Band minimum with Rashba spin–orbit coupling and a Zeeman term, in a square lattice with plane group p4gm

A spin-½ particle in the infinite plane has H = p² + 0.6 p₁σy − 0.6 p₂σx + 0.2 σz + V, where p₁ and p₂ are the components of −i∇ along ∇x and across it (on the side of ∇y), and

V = C₁ − C₂ + 2 C₃
C₁ = cos 2x + cos 2y
C₂ = sin 2x sin y − sin x sin 2y
C₃ = cos 2x cos 2y

Lengths are in units of a/2π and energies of (2πħ/a)²/2m, for a square of side a. Reciprocal vectors G = (h, j) have integer entries, and |G|² = h² + j². Bound its least energy E₁ over all Bloch vectors.

Bounds are rounded outwards (lower ones down, upper ones up), and squared distances are rounded up. Percentages come from the printed numbers.

Term by term V ≥ −(1×2 + 1×2 + 2×1) = −6, and subdividing the cell proves V ≥ v = −2.45. First bound E₀, the least energy of p² + V, whose eigenfunction is positive and so fully symmetric.

function | t = p² | mean square
f₁ = 1 | 0 | 1
f₂ = cos 2x + cos 2y | 4 | 1
f₃ = sin 2x sin y − sin x sin 2y | 5 | 1/2
f₄ = cos 2x cos 2y | 8 | 1/4
f₅ = sin 3x sin 2y − sin 2x sin 3y | 13 | 1/2
f₆ = cos 4x + cos 4y | 16 | 1
f₇ = sin 4x sin y − sin x sin 4y | 17 | 1/2
f₈ = cos 4x cos 2y + cos 2x cos 4y | 20 | 1/2

C₁f₁ = f₂
C₂f₁ = f₃
C₃f₁ = f₄
Vf₁ = f₂ − f₃ + 2 f₄
C₁f₂ = f₁ + 2 f₄ + (1/2) f₆
C₂f₂ = −(1/2) f₃ − (1/2) f₅ + (1/2) f₇
C₃f₂ = (1/2) f₂ + (1/2) f₈
Vf₂ = f₁ + f₂ + 0.5 f₃ + 2 f₄ + 0.5 f₅ + 0.5 f₆ − 0.5 f₇ + f₈

Orthogonal to f₁ and f₂, p² + V ≥ t + v ≥ 2 − 2.45 = −0.45. So E = −0.492 is a lower bound if the Schur complement of p² + V − E on f₁ and f₂ is nonnegative. Each other function lowers that by at most the product of its couplings over t + v − E, which leaves [[a, b], [b, c]], with
a = 0.492 − 0.5/3.042 − 1/6.042 ≥ 0.1621
c = 5.492 − 0.125/3.042 − 1/6.042 − 0.125/11.042 − 0.25/14.042 − 0.125/15.042 − 0.5/18.042 ≥ 5.2202
|b| = |1 + 0.25/3.042 − 1/6.042| ≤ 0.9167
As a > 0 and ac ≥ b², E₀ ≥ −0.492. From above, f₁ + u f₂ has energy (2 u + 5 u²)/(1 + u²), and u = −0.19 gives E₀ ≤ −0.192. More functions give −0.3944 ≤ E₀ ≤ −0.3943.

Without V the least energy is min [p² − √(0.36 p² + 0.04)] = −0.2, so E₁ ≥ −2.650. Multiplying the minimizing spinor plane wave by that eigenfunction gives E₁ ≤ E₀ − 0.2 ≤ −0.594. Completing squares, H = (p₁ + 0.3σy)² + (p₂ − 0.3σx)² − 0.18 + 0.2σz + V. A gauge field, even a matrix one, can't bring the kinetic energy below that of the spinor's modulus, so this diamagnetic inequality gives E₁ ≥ E₀ − 0.18 − 0.2 ≥ −0.775. Or give a share s of p² to the spin terms and the rest to V, and add the two parts' least energies. These rows include the best of s = 0.1, 0.2, …, 0.9:

s | spin part ≥ | lattice part ≥ | E₁ ≥
0.2 | −0.473 | −0.472 | −0.945
0.4 | −0.270 | −0.588 | −0.858
0.6 | −0.217 | −0.776 | −0.993

V's symmetries, with the spin turned to match and time reversed for each reflection, leave 1/8 of the zone, a triangle with corners Γ = (0, 0), X = (1/2, 0) and M = (1/2, 1/2). Keep 218 spinor waves, and use H ≥ p² − 0.6 |p| − 2.65 on the rest, with |p| ≥ |G| − max |k|, in a Schur complement at energy 0.5, to get a lower matrix. Cut the domain into cells, and let μ be the lower matrix's least eigenvalue at k, which is at most the lowest band there. For any point c, μ − |k − c|² is concave in k, so its least value at the corners bounds the whole cell. With rounded entries, eight triangles give E₁ ≥ −0.618:

corners | μ there | c | squared distance to c | least difference
Γ, (1/16, 0), (1/32, 1/32) | −0.617, −0.616, −0.617 | (0.02, 0.01) | 0.001, 0.002, 0.001 | −0.618
(1/32, 1/32), (1/16, 0), (1/16, 1/16) | −0.617, −0.616, −0.616 | (0.05, 0.03) | 0.001, 0.002, 0.002 | −0.618
(1/16, 0), (1/8, 0), (1/16, 1/16) | −0.616, −0.614, −0.616 | (0.08, 0.03) | 0.002, 0.003, 0.002 | −0.618
(1/16, 1/16), (1/8, 0), (1/8, 1/8) | −0.616, −0.614, −0.611 | (0.1, 0.05) | 0.002, 0.004, 0.007 | −0.618
(1/8, 0), (1/4, 0), (1/8, 1/8) | −0.614, −0.603, −0.611 | (0.14, 0.05) | 0.003, 0.015, 0.006 | −0.618
(1/8, 1/8), (1/4, 0), (1/4, 1/4) | −0.611, −0.603, −0.583 | (0.18, 0.08) | 0.006, 0.012, 0.034 | −0.617
(1/4, 0), X, (1/4, 1/4) | −0.603, −0.533, −0.583 | (0.25, 0.08) | 0.007, 0.069, 0.029 | −0.612
(1/4, 1/4), X, M | −0.583, −0.533, −0.422 | (0.33, 0.17) | 0.013, 0.058, 0.138 | −0.596

Ritz's value at Γ gives E₁ ≤ −0.616419. The slack is the distance to the best upper bound, as a share of E₀ − E₁ ≈ 0.222. Now bisect the worst cell repeatedly, each half keeping its parent's bound if that is better. Here the corner values and distances aren't rounded.

method | E₁ ≥ | slack | time
diamagnetic | −0.775 | 71% | –
sharing, s = 0.4 | −0.858 | 109% | –
one triangle | −0.664 | 21% | 57 ms
eight triangles | −0.61712 | 0.32% | 0.6 s
30 triangles | −0.616446 | 0.012% | 2.6 s

So −0.616446 ≤ E₁ ≤ −0.616419. The spin terms gain between 1.11 and 1.12 times what they do without V. At other couplings:

spin–orbit terms times | E₀ − E₁ | without V | a near-best k
0.5 | [0.205, 0.206] | 0.200 | (0, 0)
1 | [0.222, 0.223] | 0.200 | (0, 0)
1.5 | [0.289, 0.290] | 0.252 | (0.28, 0.27)